Delsarte–Yudin bounds for 48 axes on ℝP² with the double-Gaussian potential exp(−4r²) − 0.25 exp(−r²)

N = 48 undirected axes in ℝ³ act as classical particles. Two at an angle θ have the distance r = sin θ. The energy E sums exp(−4r²) − 0.25 exp(−r²) over all 1128 pairs, and E₀ is its minimum. Particles may coincide.

Bounds, including those on the energy's second difference in N, are rounded outwards (lower ones down, upper ones up). Gaps and the slack on the trial come from the printed bounds.

Write exp(−4r²) − 0.25 exp(−r²) as f(t), with t = cos²θ. The zonal polynomials of ℝP² are P₁ = (3t − 1)/2, P₂ = (35t² − 30t + 3)/8, P₃ = (231t³ − 315t² + 105t − 5)/16, P₄ = (6435t⁴ − 12012t³ + 6930t² − 1260t + 35)/128, P₅ = (46189t⁵ − 109395t⁴ + 90090t³ − 30030t² + 3465t − 63)/256, … By the addition theorem, each structure factor S_k = 1 + (1/24) Σ_pairs P_k(t) is a sum of squares. For h = Σ c_k P_k,
E = 1152 c₀ − 24 h(1) + Σ_pairs (f − h) + 24 Σ_(k≥1) c_k S_k,
so E₀ ≥ 1152 c₀ − 24 h(1) if h ≤ f and c₁, c₂, … ≥ 0. Numerically f = 0.0162 + 0.323 P₁ + 0.263 P₂ + 0.109 P₃ + 0.0311 P₄ + 0.00687 P₅ + 0.00124 P₆ + 0.000190 P₇ + (2.52×10⁻⁵) P₈ + … No coefficient with 1 ≤ k ≤ 20 is below −10⁻⁵.

Linear programs find h, and interval arithmetic proves h ≤ f. The dual optimum (uncertified) gives a particle w partners at each contact point t, and its first negative S_k shows the least degree worth trying next.
degree | t (w) with w ≥ 0.01 | f(t) | lower bound | next S_k ≤ −0.002 (k ≤ 30) | seconds
1 | 0.319 (47) | −0.061 | −68.7 | S₂ = −17 | 0.05
2 | 0 (20.8), 0.573 (26.2) | −0.074, 0.018 | −25.4 | S₃ = −13 | 0.03
3 | 0.11 (30.5), 0.707 (16.5) | −0.074, 0.123 | −5.76 | S₄ = −11 | 0.04
4 | 0 (13.3), 0.273 (22.3), 0.779 (11.4) | −0.074, −0.066, 0.213 | −0.56 | S₅ = −9.0 | 0.04
5 | 0.053 (21.7), 0.408 (16.8), 0.82 (8.5) | −0.074, −0.045, 0.278 | 0.444 | S₆ = −7.1 | 0.03
7 | 0.029 (16.1), 0.238 (14.2), 0.56 (10.6), 0.853 (6.1) | −0.074, −0.069, 0.011, 0.34 | 0.60500 | S₈ = −1.5 | 0.04
9 | 0 (5.9), 0.065 (12.7), 0.271 (12.4), 0.573 (9.9), 0.855 (6) | −0.074, −0.074, −0.066, 0.018, 0.344 | 0.60560 | S₁₁ = −6.2 | 0.06
12 | 0 (3.8), 0.041 (12.4), 0.213 (10.9), 0.372 (5), 0.585 (9), 0.856 (5.9) | −0.074, −0.074, −0.071, −0.052, 0.025, 0.346 | 0.60565 | S₁₃ = −3.4 | 0.04
30 | 0 (1.7), …, 0.502 (3.6), 0.533 (2.6), 0.618 (4.8), 0.856 (5.8) | −0.074, …, −0.016, −0.002, 0.046, 0.346 | 0.60567 | – | 0.1

The best of 175 descents has, numerically, the point group C2h and 26 kinds of site, with t from 2×10⁻⁶ to 0.896. Its S_k start 3×10⁻⁹, 4×10⁻⁸, 4×10⁻⁷, 4.2×10⁻⁵, 0.00073, 0.0031, 0.040, 1.9. Its verified energy gives 0.60567 ≤ E₀ ≤ 0.60703. Random positions average 18.22, so the correlation energy (the amount that the upper bound saves) is 17.61. Relative to the correlation energy, the gap is 394% at degree 1, 148% at 2, 36% at 3, 6.6% at 4, 0.93% at 5, 0.012% at 7, 0.0081% at 9, 0.0078% at 12 and 0.0077% at 30.

A short certificate is exactly
h = 0.0161391 + 0.322774 P₁ + 0.262716 P₂ + 0.108714 P₃ + 0.031025 P₄ + 0.006794 P₅ + 0.001175 P₆ + 0.000142 P₇,
with h ≤ f proved on 15 subintervals. It has h(1) = 0.7494791 against f(1) = 0.75, so E₀ ≥ 0.60474. Its slack on the trial is 0.00229. From unrounded values, the S_k supply 16.4% of that, including S₅ (5.2%), S₆ (3.8%) and S₇ (5.9%). The table shares out the rest, assigning the trial's pairs to the nearest local minimum of f − h.
t | P₁, P₂, P₃, P₄, P₅, P₆, P₇ | f | h | pairs | share of slack
0.028 | −0.458, 0.273, −0.144, 0.038, 0.048, −0.115, 0.161 | −0.0740951 | −0.0740952 | 408 | 16.5%
0.235 | −0.148, −0.265, 0.33, −0.114, −0.15, 0.241, −0.109 | −0.0694458 | −0.0694461 | 305 | 15.6%
0.559 | 0.339, −0.354, −0.274, 0.205, 0.258, −0.115, −0.245 | 0.0105099 | 0.0105098 | 260 | 21.0%
0.854 | 0.781, 0.363, −0.074, −0.356, −0.392, −0.212, 0.056 | 0.3416238 | 0.3416232 | 155 | 30.5%

The same h gives E₀ ≥ 0.00806955N² − 0.37473955N for every N.
N | lower | upper
46 | −0.16286 | −0.16039
47 | 0.21287 | 0.21536
48 | 0.60474 | 0.60703
49 | 1.01275 | 1.01528
50 | 1.43689 | 1.43907
With the best bounds for 48, this puts E₀(49) − 2E₀(48) + E₀(47) between 0.0115 and 0.0193.